Two bosons in a triple well, in one dimension

Two bosons (ħ = m = 1) move in the continuum on the whole line, in the potential v(x) = −2 exp(−(x + 3)²/0.5625) − 2 exp(−x²/0.5625) − 2 exp(−(x − 3)²/0.5625). They have the Rydberg-dressed repulsion w(r) = 2/[1 + (r/2)⁶]. E is the lowest level, and E′ the second level.

Bounds, including those on v and orbital energies, are rounded outwards (lower ones down, upper ones up). Gaps come from the printed numbers.

Cutting the line at ±9 with Neumann conditions can only lower E, and v ≥ −0.001 outside. With one or two particles out there, their repulsion dropped and the rest bounded as below, the energy is at least −1.066 − 0.001 = −1.067 or −2 × 0.001 = −0.002. So a lower bound for |x| < 9 holds on the whole line, up to −1.067.

Inside the cuts, orbitals 1 to 7 have energies of at least −1.066, −1.000, −0.919, 0.023, 0.032, 0.154, 0.259. Dropping w gives E ≥ −2 × 1.066 = −2.132.

A preliminary trial state gives E ≤ −2. Bazley's inequality w ≥ P[P(w + c)⁻¹P]⁻¹P − c holds for any projection P and shift c > 0. If P keeps the orbital products with energy under the cutoff −2 + c, all others stay at or above −2, and a finite matrix gives the bound. For the orbitals (1,1) alone, ⟨w⟩ ≈ 0.946 would become 1/0.6345 − 1 ≈ 0.576 at c = 1. The cutoff −1 keeps eight states and gives −2.011. The best trial state's main configurations in the first eight orbitals have these uncertified weights.
orbitals | energy | in that matrix's lowest state | in the best trial state (hard-wall orbitals)
(2,2) | −2 × 1.000 = −2.000 | 0.4580 | 0.4610
(1,1) | −2 × 1.066 = −2.132 | 0.2930 | 0.2846
(1,3) | −1.066 − 0.919 = −1.985 | 0.2294 | 0.2303
(3,3) | −2 × 0.919 = −1.838 | 0.0196 | 0.0229
(1,7) | −1.066 + 0.259 = −0.807 | left out | 0.0002
all others | – | under 0.0005 | 0.0010

Rayleigh–Ritz with walls at ±9 gives upper bounds, and gaps are relative to w's effect, 0.122.
c | cutoff | Neumann states | lower | upper | gap | time
1 | −1 | 8 | −2.0107 | −2.0073 | 2.8% | 80 ms
1.5 | −0.5 | 20 | −2.0100 | −2.0085 | 1.2% | 80 ms
3 | 1 | 57 | −2.00970 | −2.00947 | 0.19% | 0.11 s
10 | 8 | 248 | −2.0096375 | −2.0096321 | 0.0044% | 0.23 s
So −2.0096375 ≤ E ≤ −2.0096321. Removing one particle leaves one particle in [−1.06547, −1.06546], costing 0.9441621 to 0.9441775.

The same method encloses the other states.
state | bound without w (inside the cuts) | main orbitals and weight | lower | upper | minus E
second level | −2.066 | (1,2), 50% | −1.7194160 | −1.7194107 | [0.2902161, 0.2902268]
third level | −2.000 | (3,3), 56% | −1.6925886 | −1.6925837 | [0.3170435, 0.3170538]

Other repulsions give:
w | E | E′ − E
0.2/[1 + (r/2)⁶] | [−2.06995, −2.06994] | [0.08764, 0.08766]
0.5/[1 + (r/2)⁶] | [−2.04021, −2.04020] | [0.12421, 0.12423]
1/[1 + (r/2)⁶] | [−2.02307, −2.02306] | [0.18534, 0.18536]
3/[1 + (r/2)⁶] | [−2.00259, −2.00258] | [0.37584, 0.37587]